A moment bootstrap for the spinless t–V model on a chain with triangles and four sites per cell at n = 1/2

Spinless fermions move on an infinite one-dimensional lattice with sites A, B, C and D in each cell. Each cell's bonds, with the far end's cell offset in brackets, are of three types:
  α: A–C, B–C
  β: C–D, D–C(1)
  γ: D–D(1)
Coordination numbers are 1 for A and B, and 4 for C and D.

  H = Σ_bonds [−t T_ij + V q_i q_j],

with T_ij = c†_i c_j + h.c. and q_i = n_i − ½. Here t = 1 and V = 3. There are n = 1/2 fermions per site, or 2 per cell, and e is the ground-state energy per site. Which families of operators raise the lower bound on e most?

Bounds on e are rounded outwards (lower ones down, upper ones up), and a tiny safety margin can shift even round values. Gaps and percentages come from the rounded bounds.

For any operators O_a, the matrix ⟨O_a† O_b⟩ is positive semidefinite. The expectation values (moments) of a ground state averaged over the symmetries of H obey this. So the least energy of all symmetric moments that do, and that have the given density, is a lower bound, which a sum of squares certifies. Sites are named by position, so B1 is site B of cell 1. The equations of motion
  [c(A0), H] = −c(C0) + 3 q(C0) c(A0),
  [c(C1), H] = −[c(D0) + c(A1) + c(B1) + c(D1)] + 3 [q(D0) + q(A1) + q(B1) + q(D1)] c(C1),
  [c(D1), H] = −[c(D0) + c(C1) + c(C2) + c(D2)] + 3 [q(D0) + q(C1) + q(C2) + q(D2)] c(D1)
suggest which O to try.

Positive density matrices on single bonds, kept throughout, give e ≥ −2.1876. At that optimum the amplitudes g = ⟨c†_i c_j⟩ around site C have Σg² = 4 × 0.500² ≈ 1.000, above Pauli's limit ⟨n⟩(1 − ⟨n⟩) = 0.500 × 0.500 ≈ 0.250. Operators are taken from windows: those of radius 0 to 5, counted in bonds, around the site C0 hold 1, 5, 9, 17, 25 and 33 sites. Taking as O every c_i and c†_i in the largest window gives −1.5426. With windows of radius 0, 1, 2, 3 and 5 this bound is −2.1876, −1.6130, −1.5553, −1.5455 and −1.5426.

Upper bounds come from trial states. Uncorrelated sites, filled at random, have energy 0. A Hartree–Fock state in a quadrupled cell (densities that differ by up to 0.79 on equivalent sites) gives e ≤ −0.9112. Matrix-product states of bond dimension 16 and 40 give e ≤ −0.9289 and −0.9291. A gap is the distance from a lower bound to −0.9291, relative to the energy 0.9291 gained over the uncorrelated sites.

Each round now tries every remaining family and keeps the best. One-site operators fill the window of radius 4, and the others that of radius 3, which has 21 bonds. Here a pair i, j is a bond; a triple i, j, k is any three connected sites; l is two bonds from i. Adjoints are included. The 5-site ρ is the density matrix of the sites D0 A1 B1 C1 D1. A ground state also has ⟨[H, O]⟩ = 0, which is tried for number-conserving O of low degree whose equation needs no new moments. Trials above a size limit were skipped. Each entry is the rise of the rounded lower bound, in percent of the distance 0.6135 from −1.5426 to the upper bound, and 0 stands for anything under 0.05.
family | new moments at first | round 1 | round 2 | round 3 | round 4 | round 5
{n_i, c†_i c_j} | 174 | 84.9 | 1.2 | 0.2 | 0.3 | kept
c_i c_j | 41 | 37.5 | 0 | 0 | 0 | 0
q_i c_j | 280 | 91.0 | kept | kept | kept | kept
c†_i c_j c_k | 1092 | 0 | not tried | not tried | not tried | not tried
q_i q_j c_k | 1251 | 89.4 | not tried | not tried | not tried | not tried
c_i c_j c_k | 170 | 60.7 | 0.5 | 0 | 0 | 0
c†_i c_l | 158 | 0 | 0 | 0 | 0 | 0.7
c_i c_l | 85 | 0 | 0 | 0 | 0 | 0
5-site ρ | 44 | 88.2 | 3.2 | kept | kept | kept
⟨[H, O]⟩ = 0 | 0 | no equations | 0.5 | 0.4 | kept | kept
Once {n_i, c†_i c_j} is in, the gain from c†_i c_l grows from 0% to 0.7%. Once q_i c_j is in, the gain from ⟨[H, O]⟩ = 0 grows from 0% to 0.5%. Most of what 5-site ρ offered in round 1 is also supplied by q_i c_j. Most of what {n_i, c†_i c_j} offered in round 1 is also supplied by q_i c_j.

In the ladder each row adds to those above it. The last columns are some uncertified means at one optimum. Sums and limits use their unrounded values.
added | moments | largest matrix | seconds for this solve alone | lower bound | gap | T_ij on α | q_i q_j on α | T_ij on β | q_i q_j on β | T_ij on γ | Σg² | Pauli's limit
bonds only | 9 | 2 | <0.1 | −2.1876 | 135% | 1.000 | −0.250 | 1.000 | −0.250 | 1.000 | 1.000 | 0.250
c_i | 61 | 33 | <0.1 | −1.5426 | 66% | 0.615 | −0.250 | 0.334 | −0.250 | 0.522 | 0.245 | 0.250
q_i c_j | 341 | 75 | 0.4 | −0.9843 | 5.9% | 0.547 | −0.179 | 0.247 | −0.070 | 0.482 | 0.180 | 0.250
5-site ρ | 370 | 75 | 0.4 | −0.9644 | 3.8% | 0.545 | −0.174 | 0.248 | −0.052 | 0.535 | 0.180 | 0.250
⟨[H, O]⟩ = 0 | 370 | 75 | 0.4 | −0.9621 | 3.6% | 0.542 | −0.180 | 0.223 | −0.050 | 0.537 | 0.172 | 0.250
{n_i, c†_i c_j} | 523 | 75 | 0.6 | −0.9604 | 3.4% | 0.539 | −0.182 | 0.224 | −0.050 | 0.538 | 0.170 | 0.250
c†_i c_l | 881 | 130 | 1 | −0.9561 | 2.9% | 0.537 | −0.182 | 0.225 | −0.052 | 0.535 | 0.169 | 0.250

From the bound −0.9561 after round 5, leaving out 5-site ρ costs 0.0071; {n_i, c†_i c_j} costs 0.0060; c†_i c_l costs 0.0043; c_i costs 0.0034; q_i c_j costs 0.0030; ⟨[H, O]⟩ = 0 costs 0.0024.

The gap 0.0270 of the best bound splits among the terms of H by the difference of their uncertified means:
term | coefficient per site | mean in the bound | in the best trial state | part of the gap
T_ij on α bonds | −0.5 | 0.5365 | 0.5562 | −0.010
q_i q_j on α bonds | 1.5 | −0.1820 | −0.1712 | 0.016
T_ij on β bonds | −0.5 | 0.2250 | 0.2338 | −0.004
q_i q_j on β bonds | 1.5 | −0.0516 | −0.0456 | 0.009
T_ij on γ bonds | −0.25 | 0.5346 | 0.5038 | 0.008
q_i q_j on γ bonds | 0.75 | −0.1216 | −0.1107 | 0.008

Result: −0.9561 ≤ e ≤ −0.9291, a gap of 2.9%. The best mean-field energy found, −0.9112, is too high by 0.0179 to 0.0449.